Bottom of the lowest band, from local energies, in a body-centred orthorhombic lattice with space group I222

A particle in the infinite continuum has H = −∇² + V, where

V = −C₁ − 0.6 C₂ + 0.8 C₃
C₁ = cos x cos z
C₂ = cos y cos z
C₃ = sin x sin y sin 2z

The coordinates are the phases bᵢ·r of the conventional cell's reciprocal basis, so ∇² = ∂x² + 1.5∂y² + 0.5∂z², with energies in units of ħ²b₁²/2m. Reciprocal vectors G = (h, j, l) have integer entries with h + j + l even, and |G|² = h² + 1.5j² + 0.5l². Bound the least energy E₀, which is measured from V's mean.

Bounds and percentage ranges are rounded outwards (lower limits down, upper ones up). Percentages come from the printed numbers.

Term by term V ≥ −(1×1 + 0.6×1 + 0.8×1) = −2.4, and subdividing the cell proves V ≥ v = −1.61. To improve on E₀ ≥ −1.61, write H = (∇ + ∇S)†·(∇ + ∇S) + ε, with S real and periodic. Here ε = V + ∇²S − |∇S|² is the local energy of exp(−S). The first term is nonnegative and annihilates exp(−S), so min ε ≤ E₀ ≤ max ε (Barta).

Build S from C₁, C₂ and C₃. Each symmetrized wave C below has −∇²C = tC, so its coefficient in ∇Cᵢ·∇Cⱼ is that in CᵢCⱼ times (tᵢ + tⱼ − t)/2.

wave | t | size at most
C₁ | 1.5 | 1
C₂ | 2 | 1
C₃ | 4.5 | 1
C₄ = cos 2z | 2 | 1
C₅ = cos x cos y | 2.5 | 1
C₆ = cos 2x | 4 | 1
C₇ = cos x cos y cos 2z | 4.5 | 1
C₈ = sin 2x sin y sin z | 6 | 1
C₉ = cos 2x cos 2z | 6 | 1
C₁₀ = cos 2y | 6 | 1
C₁₁ = sin x sin 2y sin z | 7.5 | 1
C₁₂ = cos 2y cos 2z | 8 | 1
C₁₃ = cos 4z | 8 | 1
C₁₄ = cos 2x cos 2y | 10 | 1
C₁₅ = sin 2x sin y sin 3z | 10 | 1
C₁₆ = sin x sin 2y sin 3z | 11.5 | 1
C₁₇ = cos 2x cos 4z | 12 | 1
C₁₈ = cos 2y cos 4z | 14 | 1
C₁₉ = cos 2x cos 2y cos 4z | 18 | 1

C₁² = 1/4 + (1/4) C₄ + (1/4) C₆ + (1/4) C₉, so |∇C₁|² = 3/8 + (1/8) C₄ − (1/8) C₆ − (3/8) C₉
C₁C₂ = (1/2) C₅ + (1/2) C₇, so ∇C₁·∇C₂ = (1/4) C₅ − (1/4) C₇
C₁C₃ = (1/4) C₈ + (1/4) C₁₅, so ∇C₁·∇C₃ = −(1/2) C₁₅
C₂² = 1/4 + (1/4) C₄ + (1/4) C₁₀ + (1/4) C₁₂, so |∇C₂|² = 1/2 + (1/4) C₄ − (1/4) C₁₀ − (1/2) C₁₂
C₂C₃ = (1/4) C₁₁ + (1/4) C₁₆, so ∇C₂·∇C₃ = −(1/8) C₁₁ − (5/8) C₁₆
C₃² = 1/8 − (1/8) C₆ − (1/8) C₁₀ − (1/8) C₁₃ + (1/8) C₁₄ + (1/8) C₁₇ + (1/8) C₁₈ − (1/8) C₁₉, so |∇C₃|² = 9/16 − (5/16) C₆ − (3/16) C₁₀ − (1/16) C₁₃ − (1/16) C₁₄ − (3/16) C₁₇ − (5/16) C₁₈ + (9/16) C₁₉

For S = s₁C₁ + s₂C₂ + s₃C₃, ε has mean −0.375 s₁² − 0.5 s₂² − 0.5625 s₃², and its terms include C₁ times −1 − 1.5 s₁, C₂ times −0.6 − 2 s₂ and C₃ times 0.8 − 4.5 s₃.

The coefficients −2/3, −0.3 and 8/45 would make ∇²S cancel V. Tuned for a term-by-term estimate, S = −0.51 C₁ − 0.3 C₂ + 0.18 C₃ gives
ε = −0.1607625 − 0.235 C₁ − 0.01 C₃ − 0.0550125 C₄ − 0.0765 C₅ + 0.0426375 C₆ + 0.0765 C₇ + 0.0975375 C₉ + 0.028575 C₁₀ − 0.0135 C₁₁ + 0.045 C₁₂ + 0.002025 C₁₃ + 0.002025 C₁₄ − 0.0918 C₁₅ − 0.0675 C₁₆ + 0.006075 C₁₇ + 0.010125 C₁₈ − 0.018225 C₁₉.
The waves add up to at most 0.8781 in size, so E₀ ≥ −1.039.

Tuned for the true minimum, S = −0.48 C₁ − 0.25 C₂ + 0.14 C₃ gives
ε = −0.128675 − 0.28 C₁ − 0.1 C₂ + 0.17 C₃ − 0.044425 C₄ − 0.06 C₅ + 0.034925 C₆ + 0.06 C₇ + 0.0864 C₉ + 0.0193 C₁₀ − 0.00875 C₁₁ + 0.03125 C₁₂ + 0.001225 C₁₃ + 0.001225 C₁₄ − 0.0672 C₁₅ − 0.04375 C₁₆ + 0.003675 C₁₇ + 0.006125 C₁₈ − 0.011025 C₁₉.
Subdivision proves −0.457 ≤ ε ≤ 0.39 everywhere.

Since min ε is concave in S, it can be maximized numerically, and then proved by subdivision. The listed waves join S in order of their terms' sizes in the last ε above. The shortfall is measured from the upper end of −0.2287 ≤ E₀ ≤ −0.2286, which Ritz's method and a Schur complement give in 492 fully symmetric functions (the ground state is positive, so it has that symmetry).

waves in S | rounded coefficients of C₁, C₂, C₃ | E₀ ≥ | relative shortfall | time
C₁, C₂ and C₃ | −0.48, −0.25, 0.14 | −0.457 | 99.9% | 0.1 s
+ C₉, C₁₅ | −0.60, −0.26, 0.15 | −0.371 | 62% | 0.2 s
+ C₄, C₅, C₇ | −0.58, −0.29, 0.16 | −0.337 | 47% | 0.4 s
+ C₆, C₁₀, C₁₂, C₁₆, C₁₉ | −0.61, −0.30, 0.17 | −0.278 | 22% | 4.3 s
+ C₈, C₁₁, C₁₃, C₁₄, C₁₇, C₁₈ | −0.61, −0.30, 0.17 | −0.273 | 19% | 4.1 s
+ 19 more from the previous row's ε | −0.63, −0.30, 0.17 | −0.250 | 9.4% | 1.3 s

The dual of the first row minimizes the energy over densities subject only to the uncertainty relation ⟨−∇²⟩ ≥ (9/16) ⟨C₁⟩²/⟨3/8 + (1/8) C₄ − (1/8) C₆ − (3/8) C₉⟩ and those for other mixtures of C₁, C₂ and C₃. These means are uncertified:

mean of | relaxed density | ground state
C₁ | 0.48 | 0.32
C₂ | 0.33 | 0.17
C₃ | −0.069 | −0.038
−∇² | 0.28 | 0.22

Second-order perturbation theory gives −1²×(1/4)/1.5 − 0.6²×(1/4)/2 − 0.8²×(1/8)/4.5 ≈ −0.22944, which is provably too low, by 0.32% to 0.37% of |E₀|.